Bounds on the magnetization curve of the spin-1 Heisenberg antiferromagnet on the square-kagome lattice with the diameters of its octagons, J = (1, 1/2, 1/3, 3/4)

Spins 1 sit on the infinite square-kagome lattice with the diameters of its octagons. Its 2D cell has six sites (A1, A2, B1 to B4), and B3(0,1) is B3 shifted by (0,1) cells. Each cell's 16 bonds form four symmetry classes:
class 1, J₁ = 1: A1–B1, A1–B2, A1–B3(0,1), A1–B4(0,1), A2–B1, A2–B2(−1,0), A2–B3, A2–B4(−1,0) (making a connected net)
class 2, J₂ = 1/2: B1–B2, B1–B3, B2–B4, B3–B4 (making squares)
class 3, J₃ = 1/3: A1–A1(1,0), A2–A2(0,1) (diameters, making chains)
class 4, J₄ = 3/4: B1–B4(−1,1), B2–B3(1,1) (diameters, making dimers)
H = Σ J Sᵢ·Sⱼ − h Σ Sᶻᵢ counts each bond once, with ħ = 1. Bound the ground-state energy per site e at every h ≥ 0, and the field h* at which all spins become polarized.

Decimal bounds and ranges are rounded outwards (lower ends down, upper ends up), the cone's coefficient of sin²θ up and its highest h down. Gaps and the trial energy's size come from the rounded bounds.

Let c₁, c₂, c₃, c₄ be the mean of ⟨S·S⟩ over each class, and m that of ⟨Sᶻ⟩, which by site letter is m = (1/3)m(A) + (2/3)m(B). Then e = (4/3)c₁ + (1/3)c₂ + (1/9)c₃ + (1/4)c₄ − hm. A piece with total spin T has Tᶻ ≤ T, so any rising line under its levels, plotted against T, is an operator inequality in Tᶻ. Averaged over the piece's symmetry copies, it holds for these means in any state. S₁, S₂, … are a piece's spins as listed, and a sum of spins shares its letter with its quantum number.

The bond A1–B1 has levels −2, −1, 1 at T = 0, 1, 2, so c₁ ≥ max[−2, m(A) + m(B) − 2, 2m(A) + 2m(B) − 3].
The bond B1–B2 likewise gives c₂ ≥ max[−2, 2m(B) − 2, 4m(B) − 3].
The bond A1–A1(1,0) likewise gives c₃ ≥ max[−2, 2m(A) − 2, 4m(A) − 3].
The bond B1–B4(−1,1) likewise gives c₄ ≥ max[−2, 2m(B) − 2, 4m(B) − 3].
(a) On the triangle {A1, B1, B2}, T = S₁+S₂+S₃ gives S₁·S₂ + S₁·S₃ + S₂·S₃ = (1/2)T(T+1) − 3. Its lowest level for each T is −3, −2, 0, 3 at T = 0, 1, 2, 3, and Tᶻ averages to m(A) + 2m(B). So
  2c₁ + c₂ ≥ max[−3, m(A) + 2m(B) − 3, 2m(A) + 4m(B) − 4, 3m(A) + 6m(B) − 6].
(b) On the bow tie {A1, B1, B2, B3(0,1), B4(0,1)}, K = S₂+S₃, L = S₄+S₅, M = K+L and T = S₁+M give 2S₁·M + S₄·S₅ + S₂·S₃ = T(T+1) − M(M+1) + (1/2)L(L+1) + (1/2)K(K+1) − 6. Its lowest level for each T is −7, −8, −8, −8, 0, 10 at T = 0, 1, 2, 3, 4, 5, and Tᶻ averages to m(A) + 4m(B). So
  8c₁ + 2c₂ ≥ max[−8, 8m(A) + 32m(B) − 32, 10m(A) + 40m(B) − 40].
(c) On the square {A1, B1(1,0), A1(1,0), B4(0,1)} (opposite corners first), K = S₁+S₂, L = S₃+S₄ and T = K+L give K·L = (1/2)T(T+1) − (1/2)L(L+1) − (1/2)K(K+1). Its lowest level for each T is −6, −5, −3, 0, 4 at T = 0, 1, 2, 3, 4, and Tᶻ averages to 2m(A) + 2m(B). So
  2c₁ + c₃ + c₄ ≥ max[−6, 2m(A) + 2m(B) − 6, 4m(A) + 4m(B) − 7, 6m(A) + 6m(B) − 9, 8m(A) + 8m(B) − 12].

Minimizing e under these, with c₁ ≤ 1, c₂ ≤ 1, c₃ ≤ 1, c₄ ≤ 1, |m(A)| ≤ 1 and |m(B)| ≤ 1, gives a broken line:
h | optimal c₁, c₂, c₃, c₄ | optimal m(A), m(B) | e ≥
0 to 2/3 | −1/2, −2, −2, −2 | 0, 0 | −37/18
2/3 to 3/4 | −3/4, −1, −1, −2 | 1/2, 0 | −35/18 − (1/6)h
3/4 to 11/12 | −7/8, −1/2, −1, −7/4 | 1/2, 1/8 | −271/144 − (1/4)h
11/12 to 2 | −1, 0, −2, −1 | 0, 1/2 | −65/36 − (1/3)h
2 to 14/3 | −5/4, 1, −1/2, −1 | 1/4, 1/2 | −59/36 − (5/12)h
14/3 to 5 | −1, 1, 0, −1 | 1/2, 1/2 | −5/4 − (1/2)h
5 to 47/9 | −3/4, 1, −3/2, 0 | 1/4, 3/4 | −5/6 − (7/12)h
47/9 to 125/18 | −1/2, 1, −4/3, 1/3 | 1/3, 5/6 | −43/108 − (2/3)h
125/18 to 43/6 | −1/8, 1, −1, 1/2 | 1/2, 7/8 | 13/72 − (3/4)h
43/6 to 89/12 | 0, 1, −1/3, 1/3 | 2/3, 5/6 | 41/108 − (7/9)h
above 89/12 | 1, 1, 1, 1 | 1, 1 | 73/36 − h
As e is concave in h, and its slope is at least −1, only the corners need proof, each by a positive combination of the inequalities. For example:
  h = 0: e = (1/9)c₃ + (1/4)c₄ + (1/3)(4c₁ + c₂) ≥ −2/9 − 1/2 − 4/3 = −37/18
  h = 14/3: e = (1/9)(c₁ − m(A) − m(B)) + (1/6)(−c₂) + (5/36)(c₄ − 4m(B)) + (1/2)(2c₁ + c₂ − 2m(A) − 4m(B)) + (1/9)(2c₁ + c₃ + c₄ − 4m(A) − 4m(B)) ≥ −2/9 − 1/6 − 5/12 − 2 − 7/9 = −43/12
  h = 89/12: e = (1/18)(c₁ − 2m(A) − 2m(B)) + (11/36)(−c₂) + (1/9)(c₃ − 4m(A)) + (1/4)(c₄ − 4m(B)) + (23/36)(2c₁ + c₂ − 3m(A) − 6m(B)) ≥ −1/6 − 11/36 − 1/3 − 3/4 − 23/6 = −97/18

Trial states give upper bounds. In the cone state the spins have azimuth 0° at A1, 90° at A2, 225° at B1, 135° at B2, 315° at B3, 45° at B4, advancing by 180° and 180° per cell along the axes, and one polar angle θ. So e ≤ −1.3039 sin²θ + (73/36) cos²θ − h cos θ, which is least at cos θ ≈ 0.1501 h, up to 1.
State 1 has all spins up: c₁ = 1, c₂ = 1, c₃ = 1, c₄ = 1 and m = 1, so e ≤ 73/36 − h.

The pieces are added one at a time below. Gaps are relative to 1.303, the size of the trial energy at h = 0. The last column is what the inequalities allow once e is at most the trial energy, before that is rounded.
h | e ≥ from bonds | with (a) | with (b) | with (c) | e ≤ | gap | m over its saturated value
0 | −4.056 | −3.056 | −2.056 | −2.056 | −1.303 (cone) | 58% | ≤ 0.49
2 | −4.056 | −3.056 | −2.584 | −2.473 | −1.604 (cone) | 67% | ≤ 0.70
4 | −4.139 | −3.473 | −3.417 | −3.306 | −2.504 (cone) | 62% | 0.13 to 0.85
6 | −5.028 | −4.445 | −4.445 | −4.399 | −4.005 (cone) | 30% | 0.38 to 0.98

Above h = 89/12 the lower bound equals the polarized state's energy, so h* ≤ 89/12. The cone is lower than that state up to h = 6.663. Small tilts εu, with u = 5, 0, −2, −2, 2, 2 on A1, A2, B1, B2, B3, B4 and reversed with each step along the first or second axis, do better. As Σ(uᵢ − uⱼ)² is 212, 32, 100 and 32 by class, they change a cell's energy by ε²/2 times hΣSᵢuᵢ² − ΣJSᵢSⱼ(uᵢ − uⱼ)² = 41h − 856/3, which is negative for h < 856/123. So 6.959 ≤ h* ≤ 7.417.